A moment hierarchy for spins 1/2 on a truncated hexagonal prism

All 36 sites have spin s = 1/2. H = Σ J Sᵢ·Sⱼ over 54 bonds:
J = 4 on 1–17, 5–14, 9–10, 21–22, 27–28, 33–34
J = 2 on 2–3, 2–23, 3–4, 4–6, 6–7, 7–8, 8–36, 11–12, 11–32, 12–13, 13–15, 15–16, 16–18, 18–19, 19–20, 20–29, 23–24, 24–25, 25–26, 26–35, 29–30, 30–31, 31–32, 35–36
J = 1 on 1–2, 1–3, 4–5, 5–6, 7–9, 8–9, 10–11, 10–12, 13–14, 14–15, 16–17, 17–18, 19–21, 20–21, 22–23, 22–24, 25–27, 26–27, 28–29, 28–30, 31–33, 32–33, 34–35, 34–36
It has 6.9×10¹⁰ states and 24 site symmetries. Enclose its ground-state energy E₀.

Bounds are rounded outwards (lower ones down, upper ones up). Gaps and percentages come from the printed bounds.

Luttinger–Tisza. As a matrix, J + diag(μ) ⪰ 0 for μ = 4.5 on {1,5,9,10,14,17,21,22,27,28,33,34} and 4 on {2,3,4,6,7,8,11,12,13,15,16,18,19,20,23,24,25,26,29,30,31,32,35,36}. Then H + ½Σ μSᵢ² is a sum of squares, and E₀ ≥ −½Σ μ s(s+1) = −½(12×4.5×0.75 + 24×4×0.75) ≥ −56.250. With s² instead, unentangled states have ⟨H⟩ ≥ −18.750.

Or split H into solvable pieces and their symmetry images, and add up the minima. S(A) sums the spins on the sites A:
  S₁·S(2,17) ≥ −(1/2)×(1 + 1) = −1 [24 images]
  S₂·S(3,23) ≥ −(1/2)×(1 + 1) = −1 [24 images]
Pairs in several pieces get their full J: 4×1 = 4 on 1–17; 2×1 = 2 on 2–3, 2–23 (and pairs equivalent by symmetry). So E₀ ≥ −24×1 − 24×1 = −48. Luttinger–Tisza's optimum would make S₂·S(3,23) ≈ −1.41, below its minimum.

Singlets on 1–17, 2–3, 4–6, 5–14, 7–8, 9–10, 11–32, 12–13, 15–16, 18–19, 20–29, 21–22, 23–24, 25–26, 27–28, 30–31, 33–34, 35–36 give E₀ ≤ −6×3 − 12×1.5 = −36.

Matrix-product states of spin 0 keeping 10, 30, 100 and 300 multiplets (22 s) certify E₀ ≤ −39.459, −39.805, −39.856 and −39.857. From below, minimize ⟨H⟩ over moments that obey ⟨O†O⟩ ≥ 0 for O in a growing span of operators, and two commutator conditions that any ground state meets. Quadratics are Sᵢ·Sⱼ, Sᵢ×Sⱼ and the symmetric traceless tensors SᵢᵃSⱼᵇ. Gaps are relative to the best trial energy, −39.857:
  the identity and the 36 spins, which is Luttinger–Tisza with the best μ (38 moments, <0.1 s): E₀ ≥ −56.250, gap 41%
  + quadratics on the 54 bonds (258 moments, 0.2 s): E₀ ≥ −40.189, gap 0.83%
  + quadratics on 126 pairs within distance 2 (1005 moments, 2 s): E₀ ≥ −40.171, gap 0.79%
  + ⟨[H, Sᵢ·Sⱼ×Sₖ]⟩ = 0 on connected sites (1005 moments, 2 s): E₀ ≥ −40.152, gap 0.74%
  + ⟨[O†, [H, O]]⟩ ≥ 0 on bonds (1005 moments, 2 s): E₀ ≥ −40.128, gap 0.68%
  + Sᵢ(Sⱼ·Sₖ) and Sᵢ·Sⱼ×Sₖ on connected sites (3259 moments, 21 s): E₀ ≥ −39.919, gap 0.16%
So −1.1089 ≤ E₀/36 ≤ −1.1071. Entanglement gains at least −18.75 + 39.857 = 21.107, and the enclosure's width, 0.062, is 0.29% of that.

The quadratics gain 16.079 in reaching −40.171. That bound barely changes without Sᵢ·Sⱼ, falls to −41.757 (10% of the gain lost) without Sᵢ×Sⱼ and barely changes without the tensors.

Uncertified mean ⟨Sᵢ·Sⱼ⟩ in the last relaxation (trial state in brackets), for 186 of the 630 pairs:
  distance 1: −0.030 (−0.029) on 24 pairs like 1–2, −0.741 (−0.741) on 6 pairs like 1–17, −0.398 (−0.398) on 12 pairs like 2–3, −0.494 (−0.493) on 12 pairs like 2–23
  distance 2: 0.023 (0.022) on 24 pairs like 1–4, 0.027 (0.026) on 24 pairs like 1–16, 0.185 (0.184) on 24 pairs like 2–4
  distance 3: −0.004 (−0.004) on 12 pairs like 1–5
  distance 4: 0.008 (0.006) on 24 pairs like 1–7
  distance 5: −0.001 (−0.0003) on 24 pairs like 1–8
The pieces' gap of 20% arises as the trial state's unrounded correlations give S₁·S(2,17) ≈ −0.77 against −1 and S₂·S(3,23) ≈ −0.89 against −1.

With ⟨H⟩ at most the trial energy, quadratics and commutators certify that in any ground state ⟨Sᵢ·Sⱼ⟩, averaged over the 24 pairs like 1–2, is in [−0.053, −0.013], out of [−0.75, 0.25]. Likewise S(S+1) ≤ 3, so the total spin is at most 1.